An atom without the Pauli principle: 12 bosons around a charge 12

In atomic units and in the continuum, twelve bosons of unit mass around a fixed charge 12 have H = Σ (pᵢ²/2 − 12/rᵢ) + Σ 1/rᵢⱼ, with 66 pairs. Bound the lowest energy E.

Final and intermediate bounds are rounded outwards (lower ones down, upper ones up), with their coefficients rounded in the safe direction. Gaps and percentages come from the printed numbers.

1. No repulsion. All 12 can be in 1s, so E ≥ −12·12²/2 = −864.

2. Pair projections. Let Pᵢ project particle i on e^(−12r), outside which its energy is at least −18. Two particles in e^(−12r) have ⟨r₁₂⟩ = 35/192, so by Cauchy–Schwarz 1/rᵢⱼ ≥ (192/35)PᵢPⱼ. With n = Σ Pᵢ,
H ≥ −216 − 54n + (96/35)n(n − 1).
Raising n lowers this while n < 315/32, so the worst n is 10: E ≥ −216 − 540 + 1728/7 = −3564/7 ≥ −509.2.

3. Hulthén screening. With v = δ/(e^(δr) − 1), 12 bosons in the potential −12v have at least S = −6(12 − δ/2)² = −864 + 72δ − 3δ²/2. A cloud with potential Q(1/r − v) turns p²/2 − 12/r into Q/12 of the screened operator plus 1 − Q/12 of the bare one, and each is filled separately. The kernel w = 1/r − v has a positive Fourier transform (Mathieu's inequality), and w(0) = δ/2. So the w-energy of 12 unit charges and a central −Q, self-energies included, isn't negative: Σ 1/rᵢⱼ ≥ QΣ w(rᵢ) − (12 + Q²)δ/4. Here and below, the rows show the best Q from a scan of integers, and a few others.
Q = 6: E ≥ (1/2)S − (1/2)·864 − (12/4 + 36/4)δ ≥ −864 + 24δ − 0.75δ², at least −672 for δ = 16.
Q = 8: E ≥ (2/3)S − (1/3)·864 − (12/4 + 64/4)δ ≥ −864 + 29δ − δ², at least −654 for δ = 14.
Q = 12: E ≥ S − (12/4 + 144/4)δ ≥ −864 + 33δ − 1.5δ², at least −682.5 for δ = 11.

4. Onsager's inequality with a fitted potential. The kernel (1 − e^(−μr))/r < 1/r is positive definite, and completing its square about a potential u(r)/r with u(0) = 0 gives Σ 1/rᵢⱼ ≥ Σ u(rᵢ)/rᵢ − ½∫(u′² + u″²/μ²)dr − 6μ. Choose a positive orbital φ with the cusp 12, and read off the Φ = u/r that makes it the ground state of p²/2 − 12/r + Φ. The rows are at and near φ's optimized power.
For φ = y·e^(−7.3r) with y = 1/(1 + 4.7r), the level is −26.645 and Φ = 56.4y + 22.09y². Then u′ = 34.31y² + 44.18y³, u″ = −4.7(68.62y³ + 132.54y⁴) and dr = −dy/(4.7y²), so
∫u′² = (34.31²/3 + 34.31·22.09 + 0.8·22.09²)/4.7 ≤ 327.9, ∫u″² = 4.7·(0.8·34.31² + 4·34.31·22.09 + 36·22.09²/7) ≤ 30470,
and μ = 17 gives E ≥ −12·26.645 − 327.9/2 − 30470/(2·17²) − 102 ≥ −638.5.
For φ = y²·e^(−5.6r) with y = 1/(1 + 3.2r), the level is −15.68 and Φ = 56.32y + 30.72y². Then u′ = 25.6y² + 61.44y³, u″ = −3.2(51.2y³ + 184.32y⁴) and dr = −dy/(3.2y²), so
∫u′² = (25.6²/3 + 25.6·30.72 + 0.8·30.72²)/3.2 ≤ 550.0, ∫u″² = 3.2·(0.8·25.6² + 4·25.6·30.72 + 36·30.72²/7) ≤ 27280,
and μ = 17 gives E ≥ −12·15.68 − 550.0/2 − 27280/(2·17²) − 102 ≥ −612.4.

5. A trial state. All 12 in e^(−ζr), where ⟨1/r₁₂⟩ = 5ζ/8, have ⟨H⟩ = 6ζ² − 144ζ + 165ζ/4. At ζ = 137/16, E ≤ −12·(137/16)²/2 = −56307/128 ≤ −439.8.

Result: −509.2 ≤ E ≤ −439.8. Relative to the trial energy's rise above step 1, 424.2, the gaps are 16.4% (pair projections), 50.5% (Onsager, Hulthén cloud) and 40.7% (Onsager, fitted orbital). The best product state has −450.8 (uncertified), 58.4 above the lower bound and 11 below the upper. For the power 2, the terms in μ come to about 149.2, or 86.4% of that bound's gap of 172.6.

Second case. Twelve bosons of unit mass around a fixed charge 15 have H = Σ (pᵢ²/2 − 15/rᵢ) + Σ 1/rᵢⱼ, with 66 pairs.

1. No repulsion. All 12 can be in 1s, so E ≥ −12·15²/2 = −1350.

2. Pair projections. Let Pᵢ project particle i on e^(−15r), outside which its energy is at least −225/8. Two particles in e^(−15r) have ⟨r₁₂⟩ = 7/48, so by Cauchy–Schwarz 1/rᵢⱼ ≥ (48/7)PᵢPⱼ. With n = Σ Pᵢ,
H ≥ −675/2 − 675n/8 + (24/7)n(n − 1).
Raising n lowers this while n < 1575/128, so the worst n is 12: E ≥ −675/2 − 2025/2 + 3168/7 = −6282/7 ≥ −897.5.

3. Hulthén screening. With v = δ/(e^(δr) − 1), 12 bosons in the potential −15v have at least S = −6(15 − δ/2)² = −1350 + 90δ − 3δ²/2.
Q = 6: E ≥ (2/5)S − (3/5)·1350 − (12/4 + 36/4)δ ≥ −1350 + 24δ − 0.6δ², at least −1110 for δ = 20.
Q = 8: E ≥ (8/15)S − (7/15)·1350 − (12/4 + 64/4)δ ≥ −1350 + 29δ − 0.8δ², at least −1087.2 for δ = 18.
Q = 12: E ≥ (4/5)S − (1/5)·1350 − (12/4 + 144/4)δ ≥ −1350 + 33δ − 1.2δ², at least −1123.2 for δ = 14.

4. Onsager's inequality with a fitted potential. The kernel (1 − e^(−μr))/r < 1/r is positive definite, and completing its square about a potential u(r)/r with u(0) = 0 gives Σ 1/rᵢⱼ ≥ Σ u(rᵢ)/rᵢ − ½∫(u′² + u″²/μ²)dr − 6μ.
For φ = y^0.7·e^(−10.45r) with y = 1/(1 + 6.5r), the level is −54.60125 and Φ = 77.1225y + 25.13875y². Then u′ = 51.98375y² + 50.2775y³, u″ = −6.5(103.9675y³ + 150.8325y⁴) and dr = −dy/(6.5y²), so
∫u′² = (51.98375²/3 + 51.98375·25.13875 + 0.8·25.13875²)/6.5 ≤ 417.5, ∫u″² = 6.5·(0.8·51.98375² + 4·51.98375·25.13875 + 36·25.13875²/7) ≤ 69160,
and μ = 23 gives E ≥ −12·54.60125 − 417.5/2 − 69160/(2·23²) − 138 ≥ −1067.4.
For φ = y^1.4·e^(−8.84r) with y = 1/(1 + 4.4r), the level is −39.0728 and Φ = 81.5584y + 32.5248y². Then u′ = 49.0336y² + 65.0496y³, u″ = −4.4(98.0672y³ + 195.1488y⁴) and dr = −dy/(4.4y²), so
∫u′² = (49.0336²/3 + 49.0336·32.5248 + 0.8·32.5248²)/4.4 ≤ 737.0, ∫u″² = 4.4·(0.8·49.0336² + 4·49.0336·32.5248 + 36·32.5248²/7) ≤ 60470,
and μ = 20 gives E ≥ −12·39.0728 − 737.0/2 − 60470/(2·20²) − 120 ≥ −1033.0.
For φ = y³·e^(−6r) with y = 1/(1 + 3r), the level is −18 and Φ = 81y + 54y². Then u′ = 27y² + 108y³, u″ = −3(54y³ + 324y⁴) and dr = −dy/(3y²), so
∫u′² = (27²/3 + 27·54 + 0.8·54²)/3 ≤ 1345, ∫u″² = 3·(0.8·27² + 4·27·54 + 36·54²/7) ≤ 64240,
and μ = 22 gives E ≥ −12·18 − 1345/2 − 64240/(2·22²) − 132 ≥ −1086.9.

5. A trial state. All 12 in e^(−ζr), where ⟨1/r₁₂⟩ = 5ζ/8, have ⟨H⟩ = 6ζ² − 180ζ + 165ζ/4. At ζ = 185/16, E ≤ −12·(185/16)²/2 ≤ −802.1.

Result: −897.5 ≤ E ≤ −802.1. Relative to the trial energy's rise above step 1, 547.9, the gaps are 17.4% (pair projections), 52.0% (Onsager, Hulthén cloud) and 42.1% (Onsager, fitted orbital). The best product state has −812.7 (uncertified). For the power 1.4, the terms in μ come to about 195.6, or 84.7% of that bound's gap of 230.9.

Third case. Twelve bosons of unit mass around a fixed charge 18 have H = Σ (pᵢ²/2 − 18/rᵢ) + Σ 1/rᵢⱼ, with 66 pairs.

1. No repulsion. All 12 can be in 1s, so E ≥ −12·18²/2 = −1944.

2. Pair projections. Let Pᵢ project particle i on e^(−18r), outside which its energy is at least −81/2. Two particles in e^(−18r) have ⟨r₁₂⟩ = 35/288, so by Cauchy–Schwarz 1/rᵢⱼ ≥ (288/35)PᵢPⱼ. With n = Σ Pᵢ,
H ≥ −486 − 243n/2 + (144/35)n(n − 1).
Raising n lowers this while n < 945/64, so the worst n is 12: E ≥ −486 − 1458 + 19008/35 = −49032/35 ≥ −1401.

3. Hulthén screening. With v = δ/(e^(δr) − 1), 12 bosons in the potential −18v have at least S = −6(18 − δ/2)² = −1944 + 108δ − 3δ²/2.
Q = 6: E ≥ (1/3)S − (2/3)·1944 − (12/4 + 36/4)δ ≥ −1944 + 24δ − 0.5δ², at least −1656 for δ = 24.
Q = 8: E ≥ (4/9)S − (5/9)·1944 − (12/4 + 64/4)δ ≥ −1944 + 29δ − 0.6667δ², at least −1629 for δ = 22.
Q = 12: E ≥ (2/3)S − (1/3)·1944 − (12/4 + 144/4)δ ≥ −1944 + 33δ − δ², at least −1672 for δ = 16.

4. Onsager's inequality with a fitted potential. The kernel (1 − e^(−μr))/r < 1/r is positive definite, and completing its square about a potential u(r)/r with u(0) = 0 gives Σ 1/rᵢⱼ ≥ Σ u(rᵢ)/rᵢ − ½∫(u′² + u″²/μ²)dr − 6μ.
For φ = y^0.5·e^(−13.5r) with y = 1/(1 + 9r), the level is −91.125 and Φ = 101.25y + 30.375y². Then u′ = 70.875y² + 60.75y³, u″ = −9(141.75y³ + 182.25y⁴) and dr = −dy/(9y²), so
∫u′² = (70.875²/3 + 70.875·30.375 + 0.8·30.375²)/9 ≤ 507.3, ∫u″² = 9·(0.8·70.875² + 4·70.875·30.375 + 36·30.375²/7) ≤ 156400,
and μ = 30 gives E ≥ −12·91.125 − 507.3/2 − 156400/(2·30²) − 180 ≥ −1615.
For φ = y·e^(−12r) with y = 1/(1 + 6r), the level is −72 and Φ = 108y + 36y². Then u′ = 72y² + 72y³, u″ = −6(144y³ + 216y⁴) and dr = −dy/(6y²), so
∫u′² = (72²/3 + 72·36 + 0.8·36²)/6 = 892.8, ∫u″² = 6·(0.8·72² + 4·72·36 + 36·36²/7) ≤ 127100,
and μ = 30 gives E ≥ −12·72 − 892.8/2 − 127100/(2·30²) − 180 ≥ −1562.
For φ = y²·e^(−10r) with y = 1/(1 + 4r), the level is −50 and Φ = 112y + 48y². Then u′ = 64y² + 96y³, u″ = −4(128y³ + 288y⁴) and dr = −dy/(4y²), so
∫u′² = (64²/3 + 64·48 + 0.8·48²)/4 ≤ 1571, ∫u″² = 4·(0.8·64² + 4·64·48 + 36·48²/7) ≤ 109700,
and μ = 26 gives E ≥ −12·50 − 1571/2 − 109700/(2·26²) − 156 ≥ −1623.

5. A trial state. All 12 in e^(−ζr), where ⟨1/r₁₂⟩ = 5ζ/8, have ⟨H⟩ = 6ζ² − 216ζ + 165ζ/4. At ζ = 233/16, E ≤ −12·(233/16)²/2 ≤ −1272.

Result: −1401 ≤ E ≤ −1272. Relative to the trial energy's rise above step 1, 672, the gaps are 19.2% (pair projections), 53.1% (Onsager, Hulthén cloud) and 43.2% (Onsager, fitted orbital). The best product state has −1283 (uncertified). For the power 1, the terms in μ come to about 251, or 86.6% of that bound's gap of 290.